Moment hierarchy for a compass-type model on a six-coordinated tetragonal net, K = (−1, −1)

Spins 1/2 with Pauli matrices σ = (X, Y, Z) sit on an infinite six-coordinated tetragonal net. Its 3D cell has two sites (A1, A2), and A2(0,1,0) is A2 shifted by (0,1,0) cells. Each cell's six bonds form two symmetry classes:
class 1, K₁ = −1: x-bonds A1–A2, A1–A2(0,1,0), A1–A2(0,0,−1), A1–A2(−1,0,−1) (making a connected net)
class 2, K₂ = −1: y-bond A1–A1(1,1,0); z-bond A2–A2(1,−1,0) (making chains)
H = Σ K σᵞᵢσᵞⱼ counts each bond once. Here γ is the bond's own axis. Bound the ground-state energy per site, e.

Bounds and proved ranges are rounded outwards (lower ends down, upper ends up), and a tiny safety margin can shift even round values. Gaps and percentages come from the printed numbers.

Let k₁, k₂ be the means of ⟨σᵞσᵞ⟩ over each class. Then e = −2k₁ − k₂. A symmetry that permutes the bonds' axes permutes X, Y and Z with them, by a rotation that includes time reversal if the permutation is odd. Squares give a first bound. Products are symmetrized, so that anticommuting strings cancel, and a string outside H is bounded by ±1.
Call A1 site 0 and A2, A2(0,1,0), A2(0,0,−1), A2(−1,0,−1), A1(1,1,0), A1(−1,−1,0) sites 1 to 6, with T₁ = X₀X₁+X₀X₂+X₀X₃+X₀X₄ and T₂ = Y₀Y₅+Y₀Y₆. For V = −4.5 + T₁ + T₂,
  0 ≤ V² = 20.25 − 9T₁ − 9T₂ + T₁² + 2T₁T₂ + T₂².
On average T₁ = 4k₁, T₂ = 2k₂, T₁² ≤ 16, T₁T₂ = 0 and T₂² ≤ 4, so −36k₁ − 18k₂ ≥ −40.25.
Multiplying by 1/18 gives e ≥ −2.2362.

Any state bounds e from above. These repeat a unit along the given cell vectors, perhaps with commuting or disjoint gates on top, so that interval arithmetic can evaluate them on the infinite lattice.
optimized unit | repeated by | e ≤
two unentangled spins | (1,0,0) (0,1,0) (0,0,1) | −2 + 10⁻⁶
two spins with 6 commuting gates exp(−iθSᶻSᶻ), one a bond, in local axes | (1,0,0) (0,1,0) (0,0,1) | −2.0620
one 16-site cluster | (2,1,1) (1,−2,−1) (0,1,−1) | −2.0234
one 16-site cluster joined by four 4-site gates | (3,0,1) (1,−1,−1) (0,2,0) | −2.0466

The matrix ⟨P†Q⟩ over any list of operators is positive semidefinite in every state. A ground state averaged over symmetries keeps its energy, so entries can be equated under translations and 8 point operations, and many vanish or coincide by spin symmetries and time reversal. Optimizing over the remaining entries, or moments, is a semidefinite program, whose dual certificate is verified in interval arithmetic. The list is centred on A1, with 1 included, and reach is the sum of an operator's sites' distances from the centre, in bonds. For example, with A1, A2, A1(1,1,0), A2(0,1,0) as sites 0 to 3, the matrix's real part includes
P \ Q | X₀ | X₁ | X₃ | iZ₀Y₂
X₀ | 1 | k₁ | k₁ | k₂
X₁ | k₁ | 1 | ⟨X₁X₃⟩ | 0
X₃ | k₁ | ⟨X₁X₃⟩ | 1 | 0
iZ₀Y₂ | k₂ | 0 | 0 | 1

rung | operators added (how many) | moments | e ≥ | relative gap to −2.0620 | uncertified k₁, k₂ | seconds
1 | X, Y, Z to reach 1 (21); H's own bond strings to reach 1 (6) | 12 | −2.2361 | 8.4% | 0.89, 0.45 | <0.1
2 | X, Y, Z to reach 2 (111); H's own bond strings to reach 4 (56) | 198 | −2.2361 | 8.4% | 0.89, 0.45 | <0.1
3 | other Pauli strings on bonds to reach 1 (48) | 240 | −2.0797 | 0.86% | 0.96, 0.17 | <0.1
4 | products of spins two steps apart to reach 2 (405) | 909 | −2.0692 | 0.35% | 0.96, 0.15 | 0.6
5 | three-spin products to reach 2 (405) | 909 | −2.0660 | 0.19% | 0.96, 0.14 | 0.5
6 | H's own bond strings to reach 6 (224); other Pauli strings on bonds to reach 4 (448); products of spins two steps apart to reach 3 (765); three-spin products to reach 3 (1215) | 4376 | −2.0640 | 0.097% | 0.97, 0.13 | 31
Three-spin products live on connected triples.

Starting from rung 5's −2.0660, each group of operators is either dropped or extended by one shell, and the extensions' gains were used to choose rung 6:
operators | e ≥ if dropped | next reach (how many) | moments | e ≥ if extended
X, Y, Z | −2.0660 | 3 (351) | 1685 | −2.0655
H's own bond strings | −2.0682 | 5 (166) | 2199 | −2.0648
other Pauli strings on bonds | −2.0663 | 3 (288) | 1456 | −2.0652
products of spins two steps apart | −2.0706 | 3 (765) | 1512 | −2.0651
three-spin products | −2.0692 | 3 (1215) | 1434 | −2.0644
Dropping products of spins two steps apart costs most, 0.0046 or 115% of that rung's gap. Of the extensions that were run, that of three-spin products gains most, 0.0016 or 40% of that rung's gap. Adding other Pauli strings on bonds gained 0.1564 at first, but only 0.0003 of that is lost by dropping them now.

Rung 6 raises the −2.2362 worked out above to −2.0640, with a separate certificate that isn't printed. So −2.0640 ≤ e ≤ −2.0620. Diagonalizing 16 sites with periods (2,−1,1) (1,2,0) (1,−1,−1) gives an uncertified −2.0635. Minimizing and maximizing a mean under rung 5 and e ≤ −2.0620 bounds it too.
symmetry-averaged mean | rung 6, uncertified | best trial state | proved range
k₁ | 0.966 | 0.969 | 0.942 to 0.980
k₂ | 0.131 | 0.123 | 0.103 to 0.178

At other values of K₂, rung 5 and a state with commuting gates, its repeating unit and angles chosen afresh for each row, give these bounds, beside the rung's uncertified means:
K₂ | e ≥ | e ≤ | relative gap | k₁ | k₂
−1.75 | −2.2373 | −2.1868 | 2.3% | 0.81 | 0.36
−1.5 | −2.1616 | −2.1381 | 1.1% | 0.89 | 0.26
−1.25 | −2.1067 | −2.0964 | 0.49% | 0.94 | 0.19
−0.75 | −2.0363 | −2.0350 | 0.064% | 0.98 | 0.10
−0.5 | −2.0159 | −2.0155 | 0.020% | 0.99 | 0.06
0 | −2.0001 | −1.9999 | 0.010% | 1.00 | 0.00